Quantum bond vibrations in a C₂₆H₁₆ skeleton with six six-membered rings

In a Su–Schrieffer–Heeger model without Coulomb terms, 26 π electrons in all, each of spin ½, move on 26 carbon atoms, bonded along 1–2–3–4–5–6–7–8–9–10–11–12–13–14–1, 4–13, 5–10, 6–22–21–20–19–7, 8–18–17–16–15–9, 19–26–25–24–23–20. The one-electron matrix h has −t on each of the 31 bonds, and each t is the coordinate of its own untruncated oscillator, with the potential (t − 1)²/κ and the quantum ω. In units of an unstrained bond's hopping, κ = 0.5 and ω = 0.2. Enclose the ground energy E, counted from the free oscillators' zero-point energy.

Bounds are rounded outwards (lower ones down, upper ones up), and both terms of a bond's energy are rounded so as to lower it. The tables' gaps come from the printed numbers.

At t = 1, det(x + h) = (x − 1)²(x + 1)²(x² − 2)(x²⁰ − 27x¹⁸ + 306x¹⁶ − 1903x¹⁴ + 7127x¹² − 16607x¹⁰ + 24033x⁸ − 20943x⁶ + 10302x⁴ − 2550x² + 242). The occupied Hückel levels are −2.603, −2.287, −2.120, −1.776, −1.644, −1.414, −1.353, −1.224, −1.000, −1.000, −0.828, −0.611, −0.504, which before rounding give −36.729. A Lewis structure that doubles 1–14, 2–3, 4–13, 5–10, 6–7, 8–18, 9–15, 11–12, 16–17, 19–26, 20–23, 21–22, 24–25, at t = 1.5, gives E ≤ −13·2.5 = −32.5.

At any geometry the electrons' energy is at least −tr|X|, with X = h − μ, and tr|X| ≤ tr(A + XA⁻¹X)/2 for every matrix A > 0. That is quadratic in the t's, so H lies above a set of softened harmonic oscillators. For μ = 0 and a diagonal A, each atom adds −A/2. A bond gains −ct², with c the mean of 1/A on its two atoms, and its ground energy is −c/(1 − κc) + (ω/2)(√(1 − κc) − 1).
A = 2.1, as in McClelland's bound, gives E ≥ −26·1.05 − 31(0.625 + 0.0128) = −47.0718. Better, take A = 1.9 on the 16 atoms with two bonds and 2.3 on the ten atoms with three bonds:
eleven bonds of type 2–2: c = 10/19, 1 − κc = 14/19, energy −0.7143 − 0.0142
ten bonds of type 2–3: c = 210/437, 1 − κc = 332/437, energy −0.6326 − 0.0129
ten bonds of type 3–3: c = 10/23, 1 − κc = 18/23, energy −0.5556 − 0.0116
So E ≥ −(16·1.9 + 10·2.3)/2 − 11·0.7285 − 10·0.6455 − 10·0.5672 = −46.8405.

From above, relaxing the bonds to t = 1 + κp, with p the bond order, moves the levels to −3.31, −2.95, −2.76, −2.32, −2.16, −1.85, −1.76, −1.57, −1.33, −1.30, −1.10, −0.84, −0.70, at an elastic cost of 5.580. From the unrounded levels, that determinant gives E ≤ −42.295, and mixing in states with one phonon and one electron–hole pair gives E ≤ −42.437 (60 ms). The unrounded levels' HOMO–LUMO gap goes from 1.008 to 1.401. The tables give upper minus lower bound relative to the upper bound's gain over Hückel, here 5.708. The choice A = |X|, with μ at the Fermi level, makes the inequality exact at one geometry. At the relaxed one its diagonal is 1.77, 1.76, 1.72, 2.03, 1.96, 2.01, 1.95, 2.02, 2.02, 2.00, 1.73, 1.70, 2.05, 1.71, 1.72, 1.76, 1.77, 1.72, 2.03, 2.05, 1.71, 1.72, 1.71, 1.77, 1.76, 1.72. The first two rows are worked above, and each later bound is a separate certificate with a full matrix A.
A | E ≥ | gap
a number | −47.0718 | 81%
by number of bonds | −46.8405 | 77%
|X| with every t ≈ 1.30 | −42.924 | 8.5%
|X| at the relaxed geometry | −42.864 | 7.5%
optimized (10 ms) | −42.856 | 7.3%

At the relaxed geometry the comparison potential touches the true one and is convex, so for classical nuclei that geometry is the global minimum (to 10⁻⁶ in energy). The optimized A leaves frequencies of 0.76 to 0.89 times ω. Against the determinant it loses 0.561, 1.4% of that in the potential's minimum and 98.6% in zero-point energy, while the phonon admixture gains 0.142. Uncertified:
bonds | Hückel p | relaxed t | mean t in the lower bound
1–2, 24–25 | 0.61 | 1.30 | 1.30
1–14, 2–3, 23–24, 25–26 | 0.71 | 1.36 | 1.36
3–4 | 0.58 | 1.28 | 1.28
4–5 | 0.49 | 1.24 | 1.24
4–13, 19–20 | 0.53 | 1.27 | 1.27
5–6 | 0.47 | 1.22 | 1.23
5–10, 6–7 | 0.59 | 1.31 | 1.30
6–22, 10–11 | 0.54 | 1.26 | 1.26
7–8 | 0.46 | 1.22 | 1.22
7–19 | 0.50 | 1.24 | 1.24
8–9 | 0.55 | 1.28 | 1.28
8–18 | 0.59 | 1.29 | 1.29
9–10 | 0.45 | 1.22 | 1.22
9–15 | 0.59 | 1.30 | 1.29
11–12 | 0.75 | 1.38 | 1.38
12–13, 20–21 | 0.53 | 1.25 | 1.25
13–14, 19–26, 20–23 | 0.57 | 1.28 | 1.28
15–16 | 0.70 | 1.35 | 1.35
16–17 | 0.63 | 1.31 | 1.31
17–18 | 0.70 | 1.36 | 1.35
21–22 | 0.75 | 1.39 | 1.38

one change | range of relaxed t | E ≥, relaxed A | E ≥, optimized A | E ≤ | gap
ω = 0.03 | as above | −42.381 | −42.381 | −42.319 | 1.1%
ω = 0.3 | as above | −43.148 | −43.130 | −42.498 | 11%
ω = 0.5 | as above | −43.716 | −43.668 | −42.605 | 18%
ω = 1 | as above | −45.135 | −44.963 | −42.817 | 35%
κ = 0.1 | 1.04 to 1.08 | −37.971 | −37.970 | −37.875 | 8.3%
κ = 0.2 | 1.09 to 1.15 | −39.204 | −39.202 | −39.018 | 8.0%
κ = 0.3 | 1.13 to 1.23 | −40.430 | −40.426 | −40.160 | 7.8%
κ = 1.2 | 1.49 to 1.96 | −51.265 | −51.240 | −50.389 | 6.2%
κ = 1.5 | 1.60 to 2.22 | −54.835 | −54.802 | −53.800 | 5.9%